Bound states of a waveguide junction with three leads

· · · A → · · · ·
· · · B · · · · ·
· · · C D E F G H
· · · I · · · J ·
↑ · K L M · · · ·
N O P · Q R · · ·
· · · · · ↓ · · ·

The lettered columns are 3, 3, 2, 3, 1, 2, 3, 1 and 2 wide, and the rows, from the top, 2, 2, 3, 1, 1 and 3 high. Each arrow continues its row or column to infinity. With hard walls, bound the eigenvalues λₙ of −∇² below the continuum.

Bounds are rounded outwards (lower ones down, upper ones up). Gaps and binding energies come from the printed numbers.

The leads are 2 and 3 wide, so the continuum's edge is π²/9 = 1.096623. Hersch's method gives each shared border its own number p, and adds p∫ψ² over that border to the energy on one side and −p∫ψ² on the other, which changes nothing in total. Each piece then separates into intervals with these Robin coefficients at their ends (∞ at walls), and λ₁ is at least the lowest piece's level. The table gives each interval's two coefficients and its ground state, with rounded constants and coordinates measured within the piece, and adds up the exact levels, each rounded down.

piece | x ends: ground state | y ends: ground state | level ≥
A | (∞, 1.28): sin(0.852x) | (−0.4, ∞): sin(0.380(2−y)) | 0.725 + 0.144 = 0.869
B | (∞, ∞): sin(πx/3) | (−0.5, 0.4): cosh(0.516(2−y) + 1.0) | 1.096 − 0.267 = 0.829
C | (∞, 0.5): sin(0.725x) | (0.6, 0.5): cos(0.533y − 0.84) | 0.525 + 0.283 = 0.808
D | (−0.5, 0.5): exp(−0.5x) | (∞, ∞): sin(πy/3) | −0.250 + 1.096 = 0.846
E | (−0.5, 0.5): exp(−0.5x) | (∞, ∞): sin(πy/3) | −0.250 + 1.096 = 0.846
F | (−0.5, 0.4): cosh(0.506(3−x) + 1.1) | (∞, ∞): sin(πy/3) | −0.256 + 1.096 = 0.840
G | (−0.4, 0.6): sinh(0.194(1−x) + 0.33) | (3, ∞): sin(0.945(3−y)) | −0.038 + 0.893 = 0.855
H | (−0.6, ∞): sinh(0.395(2−x)) | (∞, ∞): sin(πy/3) | −0.157 + 1.096 = 0.939
I | (∞, ∞): sin(πx/3) | (0.9, −0.6): sinh(0.467y + 0.58) | 1.096 − 0.219 = 0.877
J | (∞, ∞): sin(πx) | (∞, −3): sinh(2.98y) | 9.869 − 8.909 = 0.960
K | (∞, −1.6): sinh(1.59x) | (0.5, ∞): sin(1.84(1−y)) | −2.543 + 3.373 = 0.830
L | (1.6, 2): sin(0.774(3−x) + 0.37) | (∞, −0.9): sin(0.542y) | 0.598 + 0.294 = 0.892
M | (−2, ∞): sinh(1.92(1−x)) | (1.5, ∞): sin(2.17(1−y)) | −3.668 + 4.728 = 1.060
N | (∞, 0): sin(πx/6) | (∞, 0.52): sin(0.730y) | 0.274 + 0.532 = 0.806
O | (0, −0.5): cosh(0.541x) | (∞, ∞): sin(πy/3) | −0.293 + 1.096 = 0.803
P | (0.5, ∞): sin(1.01(2−x)) | (∞, −0.5): sinh(0.429y) | 1.028 − 0.185 = 0.843
Q | (∞, 0.4): sin(1.79x) | (∞, −1.5): sinh(1.50y) | 3.206 − 2.249 = 0.957
R | (−0.4, ∞): sin(0.380(2−x)) | (1.28, ∞): sin(0.852(3−y)) | 0.144 + 0.725 = 0.869

The lead at N, with p = −0.52, has π²/9 − 0.52² ≥ 0.826 and the leads at A and R, with p = −1.28, have π²/4 − 1.28² ≥ 0.829. So λ₁ ≥ 0.803.

Cutting off a lead 1.5 widths down with a Robin wall of coefficient κ leaves a tail that costs at least its threshold minus κ². So λₙ is at least the smaller of that and the cut region's n-th level, which finite elements bound by Lehmann–Goerisch. The same functions, with tails that decay at the rate κ, give upper bounds. Binding is the edge minus the upper bound.

n | widest lead's κ | lower | upper | binding/edge | gap/binding
1 | 0.4451 | 0.898355 | 0.898393 | 18.1% | 0.019%
2 | 0.2727 | 1.02218 | 1.02221 | 6.79% | 0.040%

Neumann cuts at the arrows' tails (Robin ones in narrower leads) leave level 3 at or above 1.200, so exactly two levels lie below the edge. The maps give the trial probabilities in percent (uncertified), with the sign of ψ, or ± where both signs matter.

n = 1, with under 1% in the leads:
 ·  ·  ·  1  ·  ·  ·  ·  ·
 ·  ·  · 11  ·  ·  ·  ·  ·
 ·  ·  · 62 12  7  1 <1 <1
 ·  ·  ·  5  ·  ·  · <1  ·
 ·  · <1  1 <1  ·  ·  ·  ·
<1 <1 <1  · <1 <1  ·  ·  ·

n = 2, with 30% in the leads:
  ·   ·   ·  <1   ·   ·   ·   ·   ·
  ·   ·   ·  <1   ·   ·   ·   ·   ·
  ·   ·   ·  <1  <1  <1  <1  <1  <1
  ·   ·   ·  <1   ·   ·   ·  <1   ·
  ·   ·  <1  <1  <1   ·   ·   ·   ·
+47 +21  +2   ·  <1  <1   ·   ·   ·